Bosons at fillings 1, 2 and 20 of graphene's N = 1 Landau level, between two metal gates

Spinless bosons on the infinite plane are confined to graphene's N = 1 Landau level, with ν particles per flux quantum. Lengths are in magnetic lengths. Metal planes lie at distance 4 on both sides. The pair potential is v(r) = Σⱼ (−1)ʲ/√(r² + 64j²), summed over all integers j, with transform v̂(k) = 2π tanh(4k)/k. The level's form factor is F = 1 − (1/4)x, with x = k². We bound ε, the least interaction energy per particle less the uniform mean field, in this projected model.

Bounds are rounded outwards: lower ones and their terms down, and upper ones (the trial states' energies) up. Gaps and percentages come from the printed numbers.

The guiding centres Rⱼ have a structure factor s = ⟨|Σⱼ exp(ik·Rⱼ)|²⟩/N ≥ 0, averaged over angles and without the mean density's peak. Write x = k² and [f] = ∫s f exp(−x/2) dx. A particle has on average aₘ = 2ν − 2(−1)ᵐ + [Lₘ] ≥ 0 partners of relative angular momentum m, with Laguerre's Lₘ(x). The statistics make aₘ = 0 for odd m. With U = (1 − (1/4)x)² v̂/(4π), ε = ε₀ + [U]/2, where ε₀ = −½∫U exp(−x/2) dx = −0.3475, rounded down. Since s ≥ 0, any W ≤ U has [W] ≤ [U]. A certificate is a W whose moment the constraints bound from below. Interval arithmetic proves each inequality for all x > 0.

ν = 1.
W = −0.0057L₁ − 0.0055L₃ + 0.0019L₅ + 0.0013L₆ + 0.0006L₇ = −0.0074 + 0.0007x + 0.0346x²/2 − 0.0605x³/6 + 0.05x⁴/24 − 0.0223x⁵/120 + 0.0055x⁶/720 − 0.0006x⁷/5040 ≤ U

x | 0.5 | 1 | 2 | 3.8 | 7 | 11.4 | 19
U | 0.5376 | 0.2811 | 0.0884 | 0.0006 | 0.1063 | 0.5068 | 1.613
W | −0.0039 | 0.0024 | 0.0104 | 0.0006 | 0.0661 | 0.5043 | 1.415

So [W] = 0.02 + 0.0148ν + 0.0013a₆, and ε ≥ −0.3475 + 0.0174 = −0.3301.

ν = 2.
W = −0.0054L₁ − 0.0054L₃ + 0.0017L₅ + 0.0011L₆ + 0.0005L₇ = −0.0075 + 0.003x + 0.0278x²/2 − 0.0511x³/6 + 0.0425x⁴/24 − 0.0188x⁵/120 + 0.0046x⁶/720 − 0.0005x⁷/5040 ≤ U

x | 0.5 | 1 | 2 | 3.8 | 7 | 11.9 | 19.3
U | 0.5376 | 0.2811 | 0.0884 | 0.0006 | 0.1063 | 0.5654 | 1.665
W | −0.0035 | 0.0025 | 0.0097 | 0.0005 | 0.0620 | 0.5601 | 1.410

So [W] = 0.0194 + 0.015ν + 0.0011a₆, and ε ≥ −0.3475 + 0.0247 = −0.3228.

ν = 20.
W = −0.0036L₁ − 0.0044L₃ + 0.0009L₅ = −0.0071 + 0.0123x − 0.0042x²/2 − 0.0046x³/6 + 0.0045x⁴/24 − 0.0009x⁵/120 ≤ U

x | 0.5 | 1 | 2 | 3.9 | 7 | 10 | 13.6
U | 0.5376 | 0.2811 | 0.0884 | 0.0002 | 0.1063 | 0.3558 | 0.7809
W | −0.0016 | 0.0025 | 0.0057 | 0.0001 | 0.0373 | 0.2642 | 0.7682

So [W] = 0.0142 + 0.0142ν, and ε ≥ −0.3475 + 0.1491 = −0.1984.

From above, a condensate with one vortex in each cell of area 2π has ε = νΣU(G²) exp(−G²/2), over nonzero reciprocal vectors. The triangular lattice's first shells, of six each, have G² = 4π/√3 times 1, 3 and 4, where U = 0.1229, 2.114 and 3.632. The table sums all shells, unrounded, and its rectangular lattice is the best of 93 shapes tried. Laughlin's 1/p state has aₘ = 0 for m < p, so its energy is at most the largest that the constraints then allow.

State | ν = 1 | ν = 2 | ν = 20
triangular vortex lattice | 0.020 | 0.040 | 0.398
square vortex lattice | 0.017 | 0.033 | 0.323
rectangular vortex lattice, sides 1 : √2.75 | 0.009 | 0.017 | 0.170
domains of Laughlin's 1/2 and a vortex lattice | 0.269 (lattice at ν = 5/4) | 0.396 (lattice at ν = 9/4) | –

Optimized lower bounds follow, first from the pair constraints up to a given m, and last with one group of them left out.

Constraints | ν = 1 | ν = 2 | ν = 20 | Time
s ≥ 0 alone | −0.348 | −0.348 | −0.348 | –
m ≤ 1 | −0.348 | −0.348 | −0.348 | 0.03 s
m ≤ 3 | −0.348 | −0.348 | −0.348 | 0.03 s
m ≤ 5 | −0.333 | −0.326 | −0.196 | 0.04 s
m ≤ 7 | −0.330 | −0.323 | −0.183 | 0.05 s
m ≤ 11 | −0.330 | −0.322 | −0.181 | 0.06 s
m ≤ 15 | −0.330 | −0.322 | −0.181 | 0.09 s
m ≤ 19 | −0.330 | −0.322 | −0.181 | 0.1 s
m ≤ 19 without the statistics' zeros | −0.348 | −0.348 | −0.348 | –
m ≤ 19 without aₘ ≥ 0 | −0.333 | −0.326 | −0.192 | –

With gaps relative to |ε₀|:
At ν = 1, −0.330 ≤ ε ≤ 0.009 (98%).
At ν = 2, −0.322 ≤ ε ≤ 0.017 (98%).
At ν = 20, −0.181 ≤ ε ≤ 0.170 (101%).

The first amplitudes at the relaxations' optima are uncertified, and 0 means under 0.0005.

m | 0 | 2 | 4 | 6
pseudopotential Vₘ | 0.542 | 0.222 | 0.107 | 0.0681
ν = 1: aₘ with pair constraints | 1.26 | 3.65 | 8.57 | 0
in the best trial state | 2.63 | 3.78 | 6.67 | 0.67
ν = 2: aₘ with pair constraints | 3.90 | 7.35 | 15.67 | 0
in the best trial state | 5.26 | 7.56 | 13.33 | 1.35
ν = 20: aₘ with pair constraints | 51.42 | 73.84 | 141.99 | 0
in the best trial state | 52.64 | 75.57 | 133.31 | 13.46